Sturmian bounds for H₁₀⁹⁺ as a centred heptagonal bipyramid

Nucleus 1 (charge 1) is at (0,0,0); nuclei 2–8 (charge 1) are at height z = 0, 4 from the z axis, at azimuths 0°, 360/7°, …, 2160/7°; nucleus 9 (charge 1) is at (0,0,3.2); nucleus 10 (charge 1) is at (0,0,−3.2). They are held fixed. An electron in ℝ³, at distances r₁, …, r₁₀ from them, has H = −½Δ − 1/r₁ − … − 1/r₁₀ in atomic units. We enclose its ground energy E.

Bounds are rounded outwards (lower ones down, upper ones up), and the ratios Mv/v up for E's lower bound and down for its upper one. Gaps and percentages of −E come from the printed bounds.

The point group D₇h makes the sites within {2–8} and {9,10} equivalent. The table gives the distances Rᵢⱼ, the potential of the other charges Zⱼ, and ⟨H⟩ (rounded up) in each nucleus's own 1s orbital. Distances, overlaps and matrices are shown rounded, but used unrounded.
site | to 1 | to 2–8 | to 9,10 | Σ Zⱼ/Rᵢⱼ | 1s energy
1 | – | 4 (×7) | 3.2 (×2) | 2.38 | −2.86
2 | 4 | 3.47 (×2), 6.25 (×2), 7.80 (×2) | 5.12 (×2) | 1.79 | −2.28
9 | 3.2 | 5.12 (×7) | 6.4 | 1.84 | −2.33
Site 1 gives E ≤ −2.86, and merging all 10 units of charge gives E ≥ −50.

In the inner product of −½Δ + k²/2, k/rᵢ = Σₙ Pᵢₙ/n, where Pᵢₙ projects on the n² Sturmians of shell n about site i (hydrogen orbitals, all with exponent k). So H ≥ −k²/2 exactly when K = Σ ZᵢPᵢₙ/n is at most k (Birman–Schwinger). Past shell N, replacing 1/n by 1/(N+1) raises K and gives a lower bound on E, while replacing it by 0 gives an upper bound. As Σₙ Pᵢₙ = 1, either leaves a finite matrix.

For N = 1, K ≤ 5 + ½Σ ZᵢPᵢ₁, and that sum's nonzero eigenvalues are those of Mᵢⱼ = S(Rᵢⱼ)Zⱼ, with the overlap S(R) = (1+kR)e^(−kR). For a positive v, the top one lies between the least and greatest (Mv)ᵢ/vᵢ (Collatz–Wielandt). At k = 5.6, S(3.2) = 3.1×10⁻⁷ and the rest are under 0.0005. With v = 1 the greatest ratio is 1.001. So K ≤ 5 + 1.001/2 ≤ 5.6, and E ≥ −15.68.
For the upper bound, K ≥ Σ ZᵢPᵢ₁. At k = 1.23, S(3.2) = 0.096, S(3.47) = 0.074, S(4) = 0.043, S(5.12) = 0.013, S(6.25) = 0.0040, S(6.4) = 0.0034 and S(7.80) = 0.00072. Here are M, with its columns summed over equivalent sites, and a v:
M | 1 | 2–8 | 9,10 | v | Mv/v
1 | 1 | 0.302 | 0.193 | 2 | 1.247
2 | 0.043 | 1.157 | 0.027 | 1 | 1.270
9 | 0.096 | 0.094 | 1.003 | 1 | 1.289
So K reaches 1.247 ≥ 1.23, and E ≤ −0.75645.

More shells, with k tuned, give these bounds in interval arithmetic. Only functions invariant under D₇h are needed, as the ground state is positive.
N | functions | tail 10/(N+1) | lower | upper | gap/(−E) | time
1 | 3 | 5 | −15.2 | −0.7 | 504% | 20 ms
2 | 8 | 10/3 | −8.01 | −1.07 | 241% | 20 ms
3 | 17 | 5/2 | −5.29 | −1.47 | 133% | 20 ms
4 | 29 | 2 | −3.94 | −1.87 | 72% | 20 ms
6 | 67 | 10/7 | −3.00 | −2.56 | 15% | 20 ms
8 | 128 | 10/9 | −2.909 | −2.839 | 2.4% | 30 ms
12 | 347 | 10/13 | −2.885 | −2.867 | 0.63% | 0.1 s
16 | 727 | 10/17 | −2.8806 | −2.8735 | 0.25% | 0.5 s
20 | 1318 | 10/21 | −2.8792 | −2.8754 | 0.13% | 1.9 s
From N = 12 to 20 the gap falls like N^−3.0. The upper bound passes site 1's −2.86 by N = 12. An uncertified Ritz calculation in 430 Gaussians gives −2.8777.

A cut only misprices the weight beyond it. Here, uncertified, are the N = 20 trial state's weights ⟨Pᵢₙ⟩ in percent, the Gaussians' ⟨1/rᵢ⟩ = −∂E/∂Zᵢ, and the same derivative of the N = 2 lower bound.
site | n=1 | 2 | 3 | 4 | 5 | 6 | 7 | 8 | n>8 | ⟨1/rᵢ⟩ | at N=2
1 | 47.6 | 33.9 | 12.7 | 3.9 | 1.2 | 0.4 | 0.1 | <0.1 | 0.2 | 0.995 | 2.65
2 | 0.2 | 0.7 | 3.0 | 9.8 | 22.0 | 29.8 | 21.6 | 7.1 | 5.8 | 0.251 | 1.34
9 | 0.9 | 2.8 | 9.4 | 22.9 | 32.1 | 21.6 | 5.7 | 1.5 | 3.1 | 0.316 | 1.98
So ⟨−½Δ⟩ ≈ −2.878 + 0.995 + 7×0.251 + 2×0.316 ≈ 0.51. Cutting only some sites from 16 shells to 2 drops the lower bound from −2.881 to −6.248 for {2–8} (117% of −E), −3.304 for {9,10} (15%) and −2.894 for {1} (0.45%).

Taking one nucleus away, with the others fixed, releases its repulsion less the rise in E:
removed | N | new E | repulsion lost | net energy released
1 | 16 | [−2.2604, −2.2519] | 2.375 | [1.747, 1.760]
2 | 10 | [−2.648, −2.618] | [1.7928, 1.7929] | [1.531, 1.566]
9 | 15 | [−2.5865, −2.5783] | [1.8352, 1.8353] | [1.534, 1.547]
Losing nucleus 1 provably releases most among these.